The order of levels in a three-term power-law potential in three dimensions

A particle in three dimensions has H = −∇² + V with V = 4r² − 9r + 14/r² (ħ²/2m = 1). Let E(n, ℓ) be the level with n radial nodes and angular momentum ℓ ≥ 0. Place E(1, 2) among the nodeless levels E(0, ℓ).

Bounds are rounded outwards (lower ones down, upper ones up). Percentages come from the rounded numbers as printed.

Sector ℓ = 2. Writing ψ = r²Yf(r), with Y a spherical harmonic, makes f a radial function in 7 dimensions, with ∇²f = f″ + 6f′/r and weight r⁶. Let ξ = P exp(−∫W dr) have one node. States that vanish at ξ's node form a subspace of codimension one, on which Barta's argument works on each side, so E(1, 2) ≥ inf U with U = Hξ/ξ = V + div W − W² + (2WP′ − ∇²P)/P and div W = W′ + 6W/r. W is chosen to cancel the pole, and primes mean d/dr. Take P = r − 2 and W = 2r − 5/2. Then
  2WP′ − ∇²P = 4r − 5 − 6/r = (4 + 3/r)(r − 2)
  V + div W − W² = r + 31/4 − 15/r + 14/r²
  U = r + 47/4 − 12/r + 14/r²
  r²(U − 67/6) = r³ + 7r²/12 − 12r + 14 = r(r − 2)² + (32/7)(r − 7/4)² + r²/84 ≥ 0
so E(1, 2) ≥ 67/6 > 11.16.

Take φ = r^(17/2) e^(−6r) and the orthogonal χ = (r − 2)φ. Matrix elements are taken as (g, Hh) = ∫(g′h′ + Vgh). Averaging over the normalized φ², ⟨rⁿ⁺¹⟩/⟨rⁿ⟩ = (n + 24)/12, so ⟨1/r²⟩ = 72/253, ⟨1/r⟩ = 12/23, ⟨r⟩ = 2, ⟨r²⟩ = 25/6, ⟨r³⟩ = 325/36 and ⟨r⁴⟩ = 325/16. Then
  (φ, Hφ) = ⟨4r² − 9r + 36 − 102/r + 345/(4r²)⟩ = 50/3 − 18 + 36 − 1224/23 + 270/11 = 4550/759
  (φ, Hχ) = ⟨4r³ − 17r² + 54r − 180 + 1195/(4r) − 345/(2r²)⟩ = 325/9 − 425/6 + 108 − 180 + 3585/23 − 540/11 = 257/4554
  (χ, Hχ) = ⟨4r⁴ − 25r³ + 88r² − 294r + 2721/4 − 787/r + 345/r²⟩ = 325/4 − 8125/36 + 1100/3 − 588 + 2721/4 − 9444/23 + 1080/11 = 18629/9108
  ‖χ‖² = ⟨r² − 4r + 4⟩ = 25/6 − 8 + 4 = 1/6
The Ritz values solve (E − 4550/759)(E − 18629/1518) = 66049/3456486, so E(0, 2) ≤ 9243/1012 − √((9529/3036)² + 66049/3456486) < 6.00 and E(1, 2) ≤ 9243/1012 + √((9529/3036)² + 66049/3456486) < 12.28.

Sector ℓ = 4, where ψ = r⁴f(r) times a harmonic and the weight is r¹⁰. Take f = φ = r⁸ e^(−6r), so that f′/φ = 8/r − 6. Averaging over the normalized φ², ⟨rⁿ⁺¹⟩/⟨rⁿ⟩ = (n + 27)/12, so ⟨1/r²⟩ = 72/325, ⟨1/r⟩ = 6/13, ⟨r⟩ = 9/4 and ⟨r²⟩ = 21/4. Then
  kinetic = ⟨36 − 96/r + 64/r²⟩ = 36 − 576/13 + 4608/325 = 1908/325
  potential = ⟨4r² − 9r + 14/r²⟩ = 21 − 81/4 + 1008/325 = 5007/1300
and E(0, 4) ≤ 1908/325 + 5007/1300 = 12639/1300 < 9.73.

Sector ℓ = 6, where ψ = r⁶f(r) times a harmonic and the weight is r¹⁴. Here H ≥ inf U with U = V + div W − W² and div W = W′ + 14W/r. For W = 4r/3,
  div W = 20 and W² = 16r²/9
  U = 20r²/9 − 9r + 20 + 14/r²
  r²(U − 27/2) = 20r⁴/9 − 9r³ + 13r²/2 + 14 = r(r − 12/5)²(20r/9 + 5/3) + (17/10)(r − 48/17)² + 38/85 ≥ 0
so E(0, 6) ≥ 27/2 = 13.5.

So E(0, 4) < E(1, 2) < E(0, 6), with 11.16 ≤ E(1, 2) ≤ 12.28, a width of 18% of its numerical height above E(0, 2). These bounds don't place E(0, 5). Numerically (uncertified), E(1, 2) ≈ 12.070, E(0, 2) ≈ 5.939, E(0, 4) ≈ 9.600, E(0, 5) ≈ 11.847 and E(0, 6) ≈ 14.284.